Does a stack of six dielectric layers reflect at every angle up to 45°?

An infinite stack of period 1 has thicknesses d = 0.1, 0.1, 0.05, 0.4, 0.15 and 0.2 and permittivities ε = 20, 4, 8, 4, 2.5 and 8. Let ν be the period over the vacuum wavelength, and λ = (2πν)². Light that has angle θ in vacuum obeys −(p u′)′ = λ w u, with p = 1 and w = ε − sin²θ for TE waves, or p = 1/ε and w = 1 − sin²θ/ε for TM waves. The first gap runs from ν₁ to ν₂. Is any frequency in it for both polarizations and all θ ≤ 45°?

Bounds are rounded outwards (lower ones down, upper ones up). Percentages come from the printed numbers.

As θ grows w falls, so by min–max every edge rises, and only ν₂ at 0° and ν₁ at 45° matter. At 0° the two polarizations have the same bands, so start there with TE. The edges are the two lowest antiperiodic eigenvalues λⱼ = 1/xⱼ, and by Hadamard's theorem the period's transfer matrix has (2 + tr T)/4 = Π(1 − λxⱼ). A layer with r = d/p, m = wd and φ² = λrm multiplies (u, pu′) by [[cos φ, r sin φ/φ], [−λm sin φ/φ, cos φ]]. The running product T is a power series with exact rational coefficients, shown here cut short and rounded:

through layer | r | m | T₁₁ | T₁₂ | T₂₁ | T₂₂
1 | 0.1 | 2 | 1 − 0.1λ + 0.0016667λ² | 0.1 − 0.0033333λ | −2λ + 0.066667λ² | 1 − 0.1λ + 0.0016667λ²
2 | 0.1 | 0.4 | 1 − 0.32λ + 0.011733λ² | 0.2 − 0.016λ | −2.4λ + 0.14933λ² | 1 − 0.16λ + 0.0053333λ²
3 | 0.05 | 0.4 | 1 − 0.45λ + 0.022817λ² | 0.25 − 0.026167λ | −2.8λ + 0.30267λ² | 1 − 0.25λ + 0.013617λ²
4 | 0.4 | 1.6 | 1 − 1.89λ + 0.42442λ² | 0.65 − 0.24883λ | −4.4λ + 2.0893λ² | 1 − 0.97λ + 0.19522λ²
5 | 0.15 | 0.375 | 1 − 2.5781λ + 0.79729λ² | 0.8 − 0.41402λ | −4.775λ + 2.9253λ² | 1 − 1.2419λ + 0.31823λ²
6 | 0.2 | 1.6 | 1 − 3.6931λ + 1.8501λ² | 1 − 0.80106λ | −6.375λ + 7.8997λ² | 1 − 2.6819λ + 1.2519λ²

The full, unrounded product has
(2 + tr T)/4 ≈ 1 − 1.59375 λ + 0.77548903 λ² − 0.14996068 λ³ + 0.015481901 λ⁴ − 0.00099165192 λ⁵ + …

The xⱼ are the Green's operator's eigenvalues, all positive, and Newton's identities give its traces sₙ = Σ xⱼⁿ:
s₁ = Σr Σm/4 = 1×6.375/4 = 1.59375
s₂ ≈ 1.59375 s₁ − 0.77548903 × 2 ≈ 0.98906100
s₃ ≈ 1.59375 s₂ − 0.77548903 s₁ + 0.14996068 × 3 ≈ 0.79026237
s₄ ≈ 1.59375 s₃ − 0.77548903 s₂ + 0.14996068 s₁ − 0.015481901 × 4 ≈ 0.66954693
s₅ ≈ 1.59375 s₄ − 0.77548903 s₃ + 0.14996068 s₂ − 0.015481901 s₁ + 0.00099165192 × 5 ≈ 0.58285486

Since x₁ ≤ s₁, ν₁ ≥ 0.126 (Lyapunov, Krein). The ratio sₙ/sₙ₋₁ bounds x₁ from below, being a weighted mean of the xⱼ. Likewise the roots of (s₃ − xs₂)(s₅ − xs₄) = (s₄ − xs₃)² are Ritz values, and bound x₁ and x₂ from below. From these s₂ to s₅, x² − 1.255996x + 0.3265918 ≈ 0, so x₁ ≥ 0.88836 and x₂ ≥ 0.367. Each leaves less of s₅ for the other: x₁⁵ + x₂⁵ ≤ s₅, with x₂ ≤ x₁, gives x₁ ≤ 0.89561 and x₂ ≤ 0.495. The exact traces confirm all four. Without rounding, in terms of ν = 1/(2π√x), and ending at other traces, against a true gap of about 0.07581 (uncertified, from the roots of 2 + tr T):

last trace | ν₁ | ν₂ | share of the gap proved
1 | ≥ 0.126 | ≥ 0.178 | none
2 | [0.159, 0.203] | ≥ 0.189 | none
3 | [0.165, 0.179] | ≥ 0.196 | 22.4%
4 | [0.1673, 0.1718] | [0.206, 0.403] | 45.1%
5 | [0.16817, 0.16886] | [0.226, 0.263] | 75.4%
6 | [0.168366, 0.168426] | [0.2398, 0.2469] | 94.1%
7 | [0.1683849, 0.1683895] | [0.2434, 0.2447] | 98.9%
8 | [0.1683863, 0.1683868] | [0.24407, 0.24427] | 99.8%
9 | [0.1683864, 0.1683866] | [0.244175, 0.244206] | 99.97%

For TM at 45°:

through layer | r | m | T₁₁ | T₁₂ | T₂₁ | T₂₂
1 | 2 | 0.0975 | 1 − 0.0975λ + 0.0015844λ² | 2 − 0.065λ | −0.0975λ + 0.0031688λ² | 1 − 0.0975λ + 0.0015844λ²
2 | 0.4 | 0.0875 | 1 − 0.154λ + 0.0048367λ² | 2.4 − 0.14133λ | −0.185λ + 0.013917λ² | 1 − 0.29λ + 0.01005λ²
3 | 0.4 | 0.046875 | 1 − 0.237375λ + 0.012093λ² | 2.8 − 0.28108λ | −0.231875λ + 0.023016λ² | 1 − 0.411875λ + 0.019760λ²
4 | 1.6 | 0.35 | 1 − 0.888375λ + 0.16308λ² | 4.4 − 1.8734λ | −0.581875λ + 0.20369λ² | 1 − 1.6719λ + 0.33800λ²
5 | 0.375 | 0.12 | 1 − 1.1291λ + 0.26117λ² | 4.775 − 2.6022λ | −0.701875λ + 0.32429λ² | 1 − 2.2224λ + 0.60447λ²
6 | 1.6 | 0.1875 | 1 − 2.4021λ + 1.0093λ² | 6.375 − 6.9542λ | −0.889375λ + 0.65064λ² | 1 − 3.2677λ + 1.4743λ²

The full, unrounded product has
(2 + tr T)/4 ≈ 1 − 1.4174414 λ + 0.62088504 λ² − 0.10822604 λ³ + 0.010078470 λ⁴ − 0.00058267032 λ⁵ + …

s₁ = Σr Σm/4 = 6.375×0.889375/4 = 1.41744140625
s₂ ≈ 1.4174414 s₁ − 0.62088504 × 2 ≈ 0.76737005
s₃ ≈ 1.4174414 s₂ − 0.62088504 s₁ + 0.10822604 × 3 ≈ 0.53231203
s₄ ≈ 1.4174414 s₃ − 0.62088504 s₂ + 0.10822604 s₁ − 0.010078470 × 4 ≈ 0.39116272
s₅ ≈ 1.4174414 s₄ − 0.62088504 s₃ + 0.10822604 s₂ − 0.010078470 s₁ + 0.00058267032 × 5 ≈ 0.29562279

From these s₂ to s₅, x² − 1.108325x + 0.2590824 ≈ 0, so x₁ ≥ 0.77328 and x₂ ≥ 0.335. Then x₁ ≤ 0.78145 and x₂ ≤ 0.454. The exact traces confirm all four. Without rounding, in terms of ν = 1/(2π√x), and ending at other traces, against a true gap of about 0.07444:

last trace | ν₁ | ν₂ | share of the gap proved
1 | ≥ 0.133 | ≥ 0.189 | none
2 | [0.170, 0.217] | ≥ 0.202 | none
3 | [0.176, 0.192] | ≥ 0.208 | 21.5%
4 | [0.1789, 0.1845] | [0.217, 0.432] | 43.7%
5 | [0.18004, 0.18099] | [0.236, 0.275] | 73.9%
6 | [0.180312, 0.180399] | [0.2503, 0.2577] | 93.9%
7 | [0.1803394, 0.1803463] | [0.2540, 0.2553] | 98.9%
8 | [0.1803416, 0.1803422] | [0.25466, 0.25485] | 99.8%
9 | [0.1803417, 0.1803419] | [0.254763, 0.254794] | 99.97%

So ν₁ at 45° lies in [0.1803417, 0.1803419] for TM, and nine traces likewise put it in [0.17323, 0.17324] for TE, against [0.244175, 0.244206] for ν₂ at 0°. Hence 0.1803419 < ν < 0.244175 is in the gap throughout, which is 84% of the gap proved at 0°.